Two-electron density-matrix bounds for H₂SiOH⁺, (8e, 8o)

The model geometry is planar Cs, with these bond lengths in Å: Si–O 1.58; O–H1 0.97; Si–H2 1.47; Si–H3 1.47. Angles: H2–Si–O 113°, H3–Si–O 121°, H1–O–Si 134°. Dihedral: H2–Si–O–H1 180°. H is the Coulomb Hamiltonian of 8 electrons in the 8 natural orbitals of a ¹A′ CASSCF/cc-pVDZ solution, with 8 inner orbitals (7 a′, 1 a″) kept full. This finite model is defined by its integrals in double precision, and its lower bounds say nothing about the continuum.

Orbitals (Cs labels; main atomic weights; outer means beyond the valence shells):
1 (a′): σ(Si–O, Si–H3); O 2p 26%, H3 1s 26%, Si 3p 22%
2 (a′): σ(O–H1); O 2p 67%, H1 1s 25%
3 (a′): σ(Si–O, Si–H3); O 2p 50%, H3 1s 24%
4 (a″): O 2pπ
5 (a′): σ*(Si–O, Si–H3); Si 3s 30%, H3 1s 26%, Si 3p 18%, non-valence 13%
6 (a″): partly outer O p
7 (a′): σ*(O–H1); H1 1s 55%, O 2p 20%, non-valence 14%
8 (a′): partly outer

The determinant Φ with occupations |22220000⟩ lies at −365.2757 hartree. E is H's lowest singlet eigenvalue, in millihartree (mEh) from there, and −E will be called the correlation energy. How closely does each positivity condition bound E, and what does it forbid?

Energy bounds are rounded outwards (lower ones down, upper ones up). The gaps and percentages that follow come from the printed numbers, and are rounded down where marked ≥.

⟨H⟩ is linear in the one- and two-electron density matrices (the moments), so its minimum under conditions that every state obeys is a lower bound, here certified in interval arithmetic. The minimizing moments are called the optimum. With annihilators a, occupations n = a†a and their total N, ⟨B†B⟩ ≥ 0 for any linear combination B of monomials aa (D), a†a† (Q) or a†a (G). For aaa (T1) or a†aa (T2), the three-electron terms cancel in ⟨B†B + BB†⟩ ≥ 0. The moments are spin-invariant, and obey the sum rules ⟨X(N − 8)⟩ = ⟨XS_z⟩ = 0 for X = 1 or a†a. So the 8 electrons form 10 singlet and 18 triplet pairs, as do the 8 holes. The 616 distinct moments fill blocks of these sizes.
operators | A′ | A″
D, Q, spin 0 | 24 | 12
D, Q, spin 1 | 16 | 12
G, spin 0 | 40 | 24
G, spin 1 | 40 | 24
T1, spin 1/2 | 94 | 74
T1, spin 3/2 | 26 | 30
T2, spin 1/2 | 288 | 224
T2, spin 3/2 | 120 | 104

H couples Φ by V = 165 mEh to a function with occupations |22200200⟩ that lies Δ = 1652 above it, so those two alone reach about Δ/2 − √(V² + Δ²/4) = −16. Full CI (924 ¹A′ functions) gives a state Ψ with the leading weights |22220000⟩ 0.955, |22200200⟩ 0.0061, |12121001⟩ 0.0056, |20220020⟩ 0.0050, |21210110⟩ 0.0049, |22111100⟩ 0.0040 and occupations 1.982, 1.979, 1.974, 1.973, 0.030, 0.027, 0.021, 0.015. Ψ proves E ≤ −108.860 and is numerically exact, so a lower bound's gap to that is its own slack. Among cheaper upper bounds, CISD (87 functions) gives −104.0, CISDT (299 functions) gives −104.2 and CISDTQ (625 functions) gives −108.777.

In the ladder, Pauli caps each spin orbital at one electron. An eigenvalue is the least value of a condition's mean square over B with coefficients of norm 1, and the last column has those below −10⁻⁵ of the next two conditions, at each optimum.
conditions | E ≥ | gap | gap over −E | seconds | eigenvalues
D | −5314 | 5205.14 | 4781% | 0.3 | Q −3.0, G −12
D+Pauli | −3619 | 3510.14 | 3224% | 0.2 | Q −1.0, G −6.0
DQ | −598 | 489.14 | 449% | 0.2 | G −0.92, T1 −0.23
DG | −116.39 | 7.53 | 6.9% | 0.4 | Q −0.021, T1 −0.017
DQG | −112.78 | 3.92 | 3.6% | 0.7 | T1 −0.0027, T2 −0.0033
DQG+T1 | −110.708 | 1.848 | 1.7% | 1.3 | T2 −0.00076
DQG+T2 | −109.136 | 0.276 | 0.25% | 6.8 | –
DQG+T1+T2 | −109.136 | 0.276 | 0.25% | 8.9 | –

D alone lets orbital 1 [σ(Si–O, Si–H3)] hold 2.72 electrons, and Pauli closes 33% of the D gap.

The D+Pauli optimum violates Q, for example on orbitals 1 [σ(Si–O, Si–H3)] and 5 [σ*(Si–O, Si–H3)]. For B = a†₁↑a†₅↑, B†B = (1−n₁↑)(1−n₅↑) = 1 − n₁↑ − n₅↑ + n₁↑n₅↑ has the mean 0.003 in Ψ, but −0.719 in that optimum. In all, Q closes 86% of the D+Pauli gap. Imposing this inequality alone gives E ≥ −3537, or 2.7% of the gain from Q. All of Q on these 2 orbitals gives E ≥ −3428, or 6.3% of that gain.

The DQ optimum violates G, for example on orbitals 1 [σ(Si–O, Si–H3)], 2 [σ(O–H1)] and 3 [σ(Si–O, Si–H3)]. Take B₁ = a†₂↑a₁↓ and B₂ = a†₂↑a₃↓.
rounded mean of | Ψ | DQ
B₁†B₁ = n₁↓(1−n₂↑) = n₁↓ − n₁↓n₂↑ | 0.010 | 0.019
B₂†B₂ = (1−n₂↑)n₃↓ = n₃↓ − n₂↑n₃↓ | 0.009 | −0.004
B₁†B₂ = (1 − n₂↑)a†₁↓a₃↓ | 0.001 | −0.059
The last column's −0.004 for B₂ is already impossible, and the cross term makes it worse. For B = B₁ + B₂, ⟨B†B⟩ = 0.019 − 0.004 − 2×0.059 = −0.103, against 0.021 in Ψ. In all, G closes 99.2% of the DQ gap. Imposing this 2×2 block alone gains next to nothing. All of G on these 3 orbitals gains next to nothing.

The DG optimum violates Q, for example on orbitals 2 [σ(O–H1)], 4 [O 2pπ] and 7 [σ*(O–H1)]. Take B₁ = a†₇↑a†₇↓, B₂ = a†₂↑a†₂↓ and B₃ = a†₄↑a†₄↓.
rounded mean of | Ψ | DG
B₁†B₁ = (1−n₇↑)(1−n₇↓) = 1 − n₇↑ − n₇↓ + n₇↑n₇↓ | 0.9847 | 0.9852
B₂†B₂ = (1−n₂↑)(1−n₂↓) = 1 − n₂↑ − n₂↓ + n₂↑n₂↓ | 0.0055 | 0.0056
B₃†B₃ = (1−n₄↑)(1−n₄↓) = 1 − n₄↑ − n₄↓ + n₄↑n₄↓ | 0.0068 | 0.0055
B₁†B₂ = a₇↓a₇↑a†₂↑a†₂↓ = a†₂↑a†₂↓a₇↓a₇↑ | −0.0719 | −0.0822
B₁†B₃ = a₇↓a₇↑a†₄↑a†₄↓ = a†₄↑a†₄↓a₇↓a₇↑ | −0.0086 | −0.0244
B₂†B₃ = a₂↓a₂↑a†₄↑a†₄↓ = a†₄↑a†₄↓a₂↓a₂↑ | 0.0012 | −0.0040
For B = B₁ + 7B₂ + 4B₃, the last column gives ⟨B†B⟩ = 0.9852 + 49×0.0056 + 16×0.0055 − 14×0.0822 − 8×0.0244 − 56×0.0040 = −0.2224, against 0.3548 in Ψ. In all, Q closes 48% of the DG gap. Imposing this 3×3 block alone gives E ≥ −115.96, or 12% of the gain from Q. All of Q on these 3 orbitals gives E ≥ −115.96, or 12% of that gain.

The DQG optimum violates T1, for example on orbitals 1 [σ(Si–O, Si–H3)], 4 [O 2pπ] and 6 [partly outer O p]. For B = a₆↑a₄↑a₁↑ (braces are anticommutators), {B†, B} = n₁↑n₄↑n₆↑ + (1−n₁↑)(1−n₄↑)(1−n₆↑) = 1 − n₁↑ − n₄↑ − n₆↑ + n₁↑n₄↑ + n₁↑n₆↑ + n₄↑n₆↑ has the mean 0.0004 in Ψ, but −0.0006 in that optimum. In all, T1 closes 53% of the DQG gap. Imposing this inequality alone gains next to nothing. All of T1 on these 3 orbitals gives E ≥ −112.73, or 2.4% of the gain from T1.

The DQG optimum violates T2, for example on orbitals 2 [σ(O–H1)], 4 [O 2pπ], 6 [partly outer O p] and 7 [σ*(O–H1)]. Take B₁ = a†₇↓a₇↑a₄↓ and B₂ = a†₆↑a₇↑a₂↑.
rounded mean of | Ψ | DQG
{B₁†, B₁} = n₄↓n₇↑(1−n₇↓) + (1−n₄↓)(1−n₇↑)n₇↓ = n₇↓ + n₄↓n₇↑ − n₄↓n₇↓ − n₇↑n₇↓ | 0.0042 | 0.0034
{B₂†, B₂} = n₂↑(1−n₆↑)n₇↑ + (1−n₂↑)n₆↑(1−n₇↑) | 0.0010 | −0.0002
{B₁†, B₂} = −[n₇↑ + (1−n₇↑)]a†₄↓a†₆↑a₇↓a₂↑ = −a†₄↓a†₆↑a₇↓a₂↑ | 0.0004 | 0.0014
The last column's −0.0002 for B₂ is already impossible, and the cross term makes it worse. For B = B₁ − 2B₂, ⟨B†B + BB†⟩ = 0.0034 − 4×0.0002 − 4×0.0014 = −0.0030, against 0.0066 in Ψ. In all, T2 closes 93% of the DQG gap. Imposing this 2×2 block alone gives E ≥ −112.76, or 0.5% of the gain from T2. All of T2 on these 4 orbitals gives E ≥ −112.61, or 4.7% of that gain.

T2 closes 85% of the DQG+T1 gap. Its eigenvalue −0.00076 at that optimum belongs to B = 0.22 a†₂↓a₅↓a₂↑ + 0.21 n₇↑a₂↑ − 0.21 a†₃↑a₅↑a₁↑ + 0.20 a†₅↑a₈↑a₃↑ − 0.17 a†₁↓a₃↓a₃↑ + …

The optima's moments, here and above, are uncertified. In this selection, n with no arrow counts both spins, and S is an orbital's spin.
rounded mean of | Ψ | DQG+T1+T2 | DQG+T1 | DQG | DQ
n₁ | 1.982 | 1.982 | 1.982 | 1.981 | 1.838
n₂ | 1.979 | 1.979 | 1.978 | 1.978 | 1.733
n₃ | 1.974 | 1.974 | 1.973 | 1.973 | 1.754
n₄ | 1.973 | 1.973 | 1.971 | 1.970 | 1.793
n₅ | 0.030 | 0.030 | 0.031 | 0.032 | 0.258
n₆ | 0.027 | 0.027 | 0.028 | 0.029 | 0.200
n₇ | 0.021 | 0.021 | 0.022 | 0.023 | 0.270
n₈ | 0.015 | 0.015 | 0.015 | 0.015 | 0.155
a†₆↑a†₆↓a₄↓a₄↑ | −0.079 | −0.080 | −0.081 | −0.082 | −0.325
a†₇↑a†₇↓a₂↓a₂↑ | −0.072 | −0.072 | −0.074 | −0.081 | −0.186
a†₅↑a†₅↓a₃↓a₃↑ | −0.063 | −0.063 | −0.064 | −0.069 | −0.211
S₄·S₆ | −0.009 | −0.009 | −0.009 | −0.009 | −0.002
S₂·S₇ | −0.006 | −0.006 | −0.006 | −0.006 | 0.000

So −109.136 ≤ E ≤ −108.860. CISD provably holds at least 104.0/112.78 ≥ 92.2% of the correlation energy by DQG, and 104.0/109.136 ≥ 95.2% by DQG+T1+T2.